Antiferromagnetic spin-1 bosons on the rhombic chain at filling 1

Each site of the infinite rhombic chain (each hub A is linked to the next through two B sites in parallel) holds any number of spin-1 bosons, with Cartesian components a, b, c, total number n and total spin S. An A site (1/3 of all) has 4 neighbours, and a B site has 2 neighbours.
H = −Σ_⟨ij⟩ K_ij + Σ u_i, with K_ij = a_i†a_j + b_i†b_j + c_i†c_j + h.c. and u = 10n(n − 1) + (S² − 2n).
Bound e, the lowest energy per site at mean density ⟨n⟩ = 1.

Bounds and percentage ranges are rounded outwards (lower ends down, upper ends up). Gaps and other percentages come from the printed numbers.

Anderson's bound writes H as a sum of overlapping cluster Hamiltonians h, each at least its lowest level. A chemical potential handles the density: replacing u by v = u − 8n shifts e by −8. Each h conserves N = Σ n, so small N can be diagonalized (levels at or near the minimum are rounded down, to certified floors). For the tail of large N, h is bounded by a sum of one-site floors, since ±K_ij ≤ n_i + n_j, and S² ≥ 0 gives u ≥ −12n + 10n².
A bond, from A to B, has h = −K₁₂ + ¼v₁ + ½v₂. For N = 0…3 the lowest levels are 0, −4.414, −6.6056, −4.893. For whole n the floor is 2.5n² − 6n ≥ 5n − 12 on A and 5n² − 11n ≥ 5n − 12 on B, so h ≥ 5N − 24, which is at least −4 from N = 4 on. So e ≥ 8 + 4/3 × (−6.6056) ≥ −0.808.

Trial states bound e from above. The best Gutzwiller product of one-site states that was found has n = 1. On-site energy 0 and hopping 0 give e ≤ 0.000. Products of clusters of 2 and 1 sites, holding 1/4 of the bonds, give −0.082. A pair gas starts from n = 1 everywhere, each site in its lowest state, with energy 0. Exciting a bond to the normalized first-order correction to its two sites costs Δ = 19.08, with matrix element τ = 1.976. Let ψ be the square root of a distribution that excites disjoint bonds with weight y² each, y = 0.099. As ψ ≥ 0 and no off-diagonal element of H is positive, other hops can be dropped, and a bond that is excited with probability w adds at most w(Δ − 2τ/y). The monomer–dimer recursion gives w ≥ 0.009345. With 4/3 bonds per site that adds at most −0.259, so e ≤ −0.259. Matrix-product states of bond dimension 2, 4 and 8 give −0.125, −0.258 and −0.281.

In the table, a cluster's bonds first have equal weights within a class, each with its share of its ends. Then each u, n and bond gets its own weight. The chemical potential is optimized for every entry. Sectors up to the listed N (lower for a row's smaller clusters) are certified one by one, on symmetric states, which hold the lowest level by Perron–Frobenius. A star is all the bonds at one site. Gaps from the reweighted bounds to −0.281 are relative to T = 0.578, the size of the hopping energy in the matrix-product state.
clusters | sites | N ≤ | states in the largest sector | e ≥ (equal) | e ≥ (reweighted) | gap | seconds
bonds | 2 | 11 | 4368 | −0.808 | −0.808 | 91% | 0.3
pairs of adjacent bonds | 3, 3 | 7 | 3312 | −0.527 | −0.469 | 33% | 0.8
4-rings | 4 | 8 | 20754 | −0.415 | −0.415 | 23% | 1
stars | 5, 3 | 10 | 110685 | −0.423 | −0.375 | 16% | 19

Once averaged over the lattice's symmetries, a state has the same ⟨n⟩, ⟨u⟩ and ⟨K⟩ throughout each class, and reweighting exploits that. The optimum of the equally weighted stars has these uncertified averages:
part | averages | its best share of the class's u or K
α: 1 A site of degree 4 | ⟨n⟩ = 1.00, ⟨u⟩ = 0.77 | 0.90
β: 4 B sites of degree 1 | ⟨n⟩ = 1.00, ⟨u⟩ = 0.24 | 0.39
4 bonds α–β | ⟨K⟩ = 0.60 | 0.65
γ: 1 B site of degree 2 | ⟨n⟩ = 1.00, ⟨u⟩ = 0.53 | 0.61
δ: 2 A sites of degree 1 | ⟨n⟩ = 1.00, ⟨u⟩ = 0.38 | 0.10
2 bonds γ–δ | ⟨K⟩ = 0.73 | 0.35
After reweighting, ⟨u⟩ = 0.67 on A sites, ⟨u⟩ = 0.32 on B sites and ⟨K⟩ = 0.61 on bonds. Leaving the weights of n, of u or of the bonds unoptimized gives −0.398, −0.419 or −0.375. With all weights free, also making equivalent sites agree on every P(n) up to n = 4 gives −0.372. Thus −0.372 ≤ e ≤ −0.281, and the Gutzwiller bound is too high by 48% to 65% of T.

With the hopping scaled by s, using reweighted pairs of adjacent bonds:
s | e ≥ | Gutzwiller e ≤
1/4 | −0.027 | 0.000
1/2 | −0.111 | 0.000
3/4 | −0.257 | 0.000
5/4 | −0.743 | −0.011
3/2 | −1.075 | −0.150
2 | −1.882 | −0.727
As e is concave in s, the true hopping energy at s = 1 is at least (−1.075 + 0.281)/0.5 = −1.588 and at most (−0.281 + 0.111)/0.5 = −0.34.